Barta bounds for the 7gφ level of NB¹¹⁺ at R = 4

An electron in ℝ³ has H = −½Δ − 7/r_A − 5/r_B in atomic units, with A and B fixed 4 apart. With ξ = (r_A+r_B)/4 and η = (r_B−r_A)/4, 7gφ is ρ³e^(3iφ)f(ξ)g(η), in cylindrical ρ and φ, where f has 2 nodes and g has one node. We enclose its energy E without any integral.

Bounds are rounded outwards (lower ones down, upper ones up). Gaps come from the printed bounds.

For E = −(1/8)p², 2r_Ar_B(H−E) acts on fg as the sum of
X = −(ξ²−1)∂² − 8ξ∂ + p²(ξ²−1) − 48ξ and Y = −(1−η²)∂² + 8η∂ + p²(1−η²) − 8η.
X's third eigenvalue α and Y's second β grow with p and cancel at 7gφ, so α + β ≥ 0 at some p proves E ≥ −(1/8)p². Barta's inequality, applied between the nodes, keeps them within the ranges of Xf/f and Yg/g for trial functions with the right numbers of nodes. These ratios have poles unless Xf and Yg vanish at the nodes.

From below, take p = 3.177, t = (ξ−1)/(ξ+1) in [0,1), and f = (ξ+1)^(3.555) e^(−3.177ξ)h(t). Then Xf/f has the term (6.354×7.555 − 48)ξ ≥ 0.00447, and the rest is −36.8085 − 23.3030t − [t(1−t)²h″ + (4 − 7.598t − 9.11t²)h′]/h. Put h = (t−0.2656)(t−0.4624)exp(∫v dt) with v ≈ 0.4349 − 0.1069t, which makes Xf vanish at 0.2656 and 0.4624. That makes the rest
−14.8374 − 0.4096t + 0.9675t² − 0.8262t³ + 0.1159t⁴ − 0.0114t⁵,
which runs from −14.8374 at t = 0 to −15.0013 at 1. Adding the ξ term's 0.00447, α ≥ −14.997.
Put g = (η−0.255)exp(∫v dη) with v = ℓ + (η−0.255)(0.932), where ℓ ≈ 1.0909 has the least degree that makes Yg vanish at 0.255. Then Yg/g = 10.0933 − 8η − 10.0933η² − (1−η²)(1.6601 + 1.5905η + 0.8686η²) + 8η(0.8533 + 0.932η) − (−6.6924 − 2.1819η − 1.864η²), the last bracket coming from differentiating the factor (η−0.255). That is
15.1256 − 0.5824η + 0.0181η² + 1.5905η³ + 0.8686η⁴,
whose turning and end values are 15.0043 at η = −1, 15.2827 at −0.43, 15.0022 at 0.31 and 17.0205 at 1. So β ≥ 15.002, α + β ≥ 0.005, and E ≥ −(1/8)(3.177)² ≥ −1.2617. Here and below, coefficients are shown rounded, but each step and value uses the exact ones.

From above, take p = 3.15, and f = (ξ+1)^(3.61) e^(−3.15ξ)h(t). Then Xf/f has the term (6.3×7.61 − 48)ξ ≤ −0.057, and the rest is −37.183 − 23.8621t − [t(1−t)²h″ + (4 − 7.38t − 9.22t²)h′]/h. Put h = (t−0.27)(t−0.467)exp(∫v dt) with v ≈ 0.4637 − 0.1025t, which makes Xf vanish at 0.27 and 0.467. That makes the rest
−15.6578 − 0.5085t + 1.3152t² − 0.8483t³ + 0.1161t⁴ − 0.0105t⁵,
whose turning and end values are −15.6578 at t = 0, −15.7155 at 0.25, −15.5937 at 0.991 and −15.5938 at 1. Adding the ξ term's −0.057, α ≤ −15.650.
Put g = (η−0.24)exp(∫v dη) with v = ℓ + (η−0.24)(0.8), where ℓ ≈ 1.0187 has the least degree that makes Yg vanish at 0.24. Then Yg/g = 9.9225 − 8η − 9.9225η² − (1−η²)(1.4834 + 1.3227η + 0.64η²) + 8η(0.8267 + 0.8η) − (−6.8890 − 2.0374η − 1.6η²)
= 15.3281 − 0.6719η − 1.0791η² + 1.3227η³ + 0.64η⁴,
whose turning and end values are 14.2382 at η = −1, 15.4112 at −0.23, 14.9051 at 0.60 and 15.5397 at 1. So β ≤ 15.540, α + β ≤ −0.11, and E ≤ −(1/8)(3.15)² ≤ −1.240.

At p = 3.177, α's floor −14.997 becomes −18.33 with the node 0.2656 at 0.2556, −55.62 with the node 0.2656 at 0.2756, −72.61 with the node 0.4624 at 0.4524 and −18.92 with the node 0.4624 at 0.4724. At p = 3.177, β's floor 15.002 becomes 14.15 with the node 0.255 at 0.205, 13.09 with the node 0.255 at 0.305 and 5.64 without the coefficient 0.932. Without (ξ+1)^(3.555), Xf/f would fall like −22.584ξ and give no bound.

Tuning p, the nodes and the polynomials in the two exponents, of the listed degrees in t and η, gives these bounds on E. It starts from a fit to the finite-difference results below. The slack is how far the floors lie under α and β at the true p.
degrees | lower | upper | gap/(−E) | slack under α, β | time
2, 1 | −1.43 | −1.20 | 18% | 0.01, 7 | 0.1 s
2, 2 | −1.260 | −1.247 | 1.0% | 0.01, 0.3 | 90 ms
3, 3 | −1.2535 | −1.2516 | 0.15% | 0.0002, 0.02 | 0.1 s
3, 4 | −1.25332 | −1.25295 | 0.030% | 0.0002, 0.009 | 0.1 s
4, 5 | −1.253139 | −1.253122 | 0.0014% | 3×10⁻⁵, 0.0005 | 0.1 s
5, 7 | −1.25312811 | −1.25312715 | 7.7×10⁻⁵% | <10⁻⁶, 3×10⁻⁵ | 0.2 s

Finite differences, uncertified, give E ≈ −1.25313 and α = −β ≈ −15.25, with f vanishing at t ≈ 0.267 and 0.464 and g vanishing at η ≈ 0.249.